Model of an ion on its carrier and first blue sideband: lowest level of a sector

A doublet (σz = ±1, σ₊ = σ₋† = |↑⟩⟨↓|) couples to an untruncated oscillator a. In units of a's quantum,
H = a†a + 0.5σz + (σ₊ + σ₋) + (a†σ₊ + aσ₋).
Enclose the lowest energy E among the states that H connects to |0,↑⟩ (no quanta).

Bounds are rounded outwards (lower ones down, upper ones up). Gaps, misses and percentage errors come from the printed numbers.

aσ₋ annihilates |0,↑⟩, and σ₋ and a†σ₊ alternately generate |0,↑⟩, |0,↓⟩, |1,↑⟩, |1,↓⟩, |2,↑⟩, …. In this chain d(n) = ⟨n|H|n⟩ and β(n) = ⟨n−1|H|n⟩², counting sites from 0.
|j,↑⟩: d(2j) = j + 0.5, β(2j) = j.
|j,↓⟩: d(2j+1) = j − 0.5, β(2j+1) = 1.
Thus d = 0.5, −0.5, 1.5, 0.5, 2.5, 1.5, 3.5, 2.5, … and β = 0, 1, 1, 1, 2, 1, 3, 1, ….

For any weight q > 0, a link can lower the energy by at most qψ(n)² + (β/q)ψ(n−1)², by a completed square. So H ≥ diag R, with R(n) = d(n) − q(n) − β(n+1)/q(n+1) and q(0) = 0. The weights q(2j) = j and q(2j+1) = 0.4 give
R(2j) = j + 0.5 − j − 2.5 = −2,
R(2j+1) = j − 0.5 − 0.4 − 1 = j − 1.9.
So R = −2, −1.9, −2, −0.9, −2, … and E ≥ R(0) = −2.

Now keep sites 0 to 6 exact. For the tail, q(2j) = 0.8j and q(2j+1) = 1.6 give
R(2j) = j + 0.5 − 0.8j − 0.625 = 0.2j − 0.125,
R(2j+1) = j − 0.5 − 1.6 − 1.25 = j − 3.35.
Beyond site 6, R(n) ≥ R(7) = −0.35 ≥ x = −1.458, so there the pivots of H − x, eliminated inwards by p(n) = d(n) − x − β(n+1)/p(n+1), are at least q(n). From q(7) = 1.6, rounding down:
p(6): 4.958 − 1/1.6 → 4.333
p(5): 2.958 − 3/4.333 → 2.265
p(4): 3.958 − 1/2.265 → 3.516
p(3): 1.958 − 2/3.516 → 1.389
p(2): 2.958 − 1/1.389 → 2.238
p(1): 0.958 − 1/2.238 → 0.511
p(0): 1.958 − 1/0.511 → 0.001
All are positive, so E ≥ −1.458. The state ψ = (26, −50, 22, −16, 6, −3, 1) has Σψ² = 3962 and Σdψ² = 338 − 1250 + 726 + 128 + 90 + 13.5 + 3.5 = 49, and the links subtract 2(1300√1 + 1100√1 + 352√1 + 96√2 + 18√1 + 3√3) ≥ 5821.9, so ⟨H⟩ ≤ (49 − 5821.9)/3962 ≤ −1.457.

The coupling lowers the level by S = d(1) − E ≈ 0.958. Each row is a separate certificate, whose pivots keep more digits than the worked ones.
last site kept | lower (pivots) | upper (chain cut there) | gap/S | time
1 | −2.35 (tail) | −1.11 | 1.3 | 4 ms
2 | −2.35 (tail) | −1.37 | 1.0 | 4 ms
4 | −1.4598 | −1.4537 | 0.0064 | 3 ms
6 | −1.45770 | −1.45752 | 1.9e-4 | 2 ms
8 | −1.4575989 | −1.4575967 | 2.3e-6 | 3 ms
10 | −1.457597498 | −1.457597484 | 1.5e-8 | 4 ms
(tail): set by the least R further out.

The bound −2 misses by 57% of S, of which 26% is ⟨R⟩ − R(0) and 74% the dropped squares. Uncertified, ⟨a†a⟩ ≈ 0.217 and ⟨σz⟩ ≈ −0.397.

Second-order perturbation theory about site 1 gives −0.5 − 1/1 − 1/2 ≈ −2.000, which is too low by 57% of S.

With the couplings scaled by λ, new round weights, and the miss and S taken from each row's upper bound:
λ | bound from the least R | E | its miss/S
0.25 | −0.6250 | [−0.5883, −0.5882] | 42%
0.5 | −0.950 | [−0.811, −0.810] | 45%
1.5 | −3.35 | [−2.27, −2.26] | 62%
2 | −5.30 | [−3.21, −3.20] | 78%
3 | −10.40 | [−5.48, −5.47] | 99%